Particular solutions in a convex quadrilateral

The vertices are A(0, 0), B(8, 1), C(6, 2) and D(1, 4), anticlockwise. Enclose the lowest eigenvalues of the continuum −∇² with hard walls.

Bounds are rounded outwards (lower ones down, upper ones up), and the relative error ε is rounded up.

In polar coordinates about a corner, with θ = 0 on the next side and continuous across the polygon, write [ν] = J_ν(1.28r) sin νθ. If ν is a multiple of 180°/angle, this vanishes on both adjacent sides. The sum u of the terms below solves −∇²u = 1.28²u exactly, and is fitted to be small on the walls. Every fit starts from an accurate finite-element estimate of the level.

corner | angle | terms | r, θ at (2, 2) | value there
A | 68.84° | 0.21[2.615] + 0.12[5.230] | 2.828, 37.9° | 0.090
B | 33.69° | none | 6.083, 17.1° | 0
C | 175.24° | 0.16[1.027] + 0.06[2.054] + 0.38[3.082] + 0.95[4.109] − 0.04[5.136] − 0.35[6.163] | 4.000, 21.8° | 0.434
D | 82.23° | 1.06[2.189] − 0.58[4.378] | 2.236, 40.6° | 0.479

side | u at its midpoint, corner by corner | proved bound on its size along the side
AB | −0.0572 + 0.0456 = −0.0116 | 0.020
BC | −0.0026 − 0.0057 = −0.0083 | 0.0087
CD | 0.0038 | 0.0052
DA | 0.0081 | 0.019

On the disc of radius 1.45 about (2, 2), the angular mean of u is 1.003 J₀(1.28r), whose square integrates to 1.003²π×1.45²(J₀² + J₁²), with J₀ = 0.307 and J₁ = 0.582 at the rim. So ‖u‖ ≥ 1.69. Then ε = (wall maximum)√area/‖u‖ ≤ 0.020√16/1.69 ≤ 0.048, and Moler–Payne puts a level between 1.28²/(1 ± ε), in [1.56, 1.73]. It is λ₁, since finite elements prove λ₂ ≥ 3.01. Longer sums, with the wavenumber refitted, give:

terms | relative error ε | lower | upper | time
16 | 0.019 | 1.611 | 1.674 | 0.2 s
24 | 0.0018 | 1.6390 | 1.6451 | 0.2 s
32 | 0.00041 | 1.6413 | 1.6428 | 0.3 s
40 | 0.00014 | 1.64182 | 1.64229 | 0.4 s
48 | 9.8×10⁻⁶ | 1.642037 | 1.642071 | 0.4 s

With one corner left out and all 32 terms placed at the others, ε is 0.00084 without D (ν = 2.189), 0.00081 without C (ν = 1.027), 0.00031 without B (ν = 5.343) and 0.00017 without A (ν = 2.615).

Higher levels are enclosed in the same way, and numbered by finite-element bounds on their neighbours.

level | the one before ≤ | the next ≥ | ε, 48 terms | enclosure
2 | 1.65 | 4.52 | 1.5×10⁻⁵ | 3.034399 to 3.034491
3 | 3.04 | 4.72 | 2.4×10⁻⁵ | 4.57089 to 4.57112
4 | 4.58 | 6.58 | 5.4×10⁻⁶ | 4.781218 to 4.781271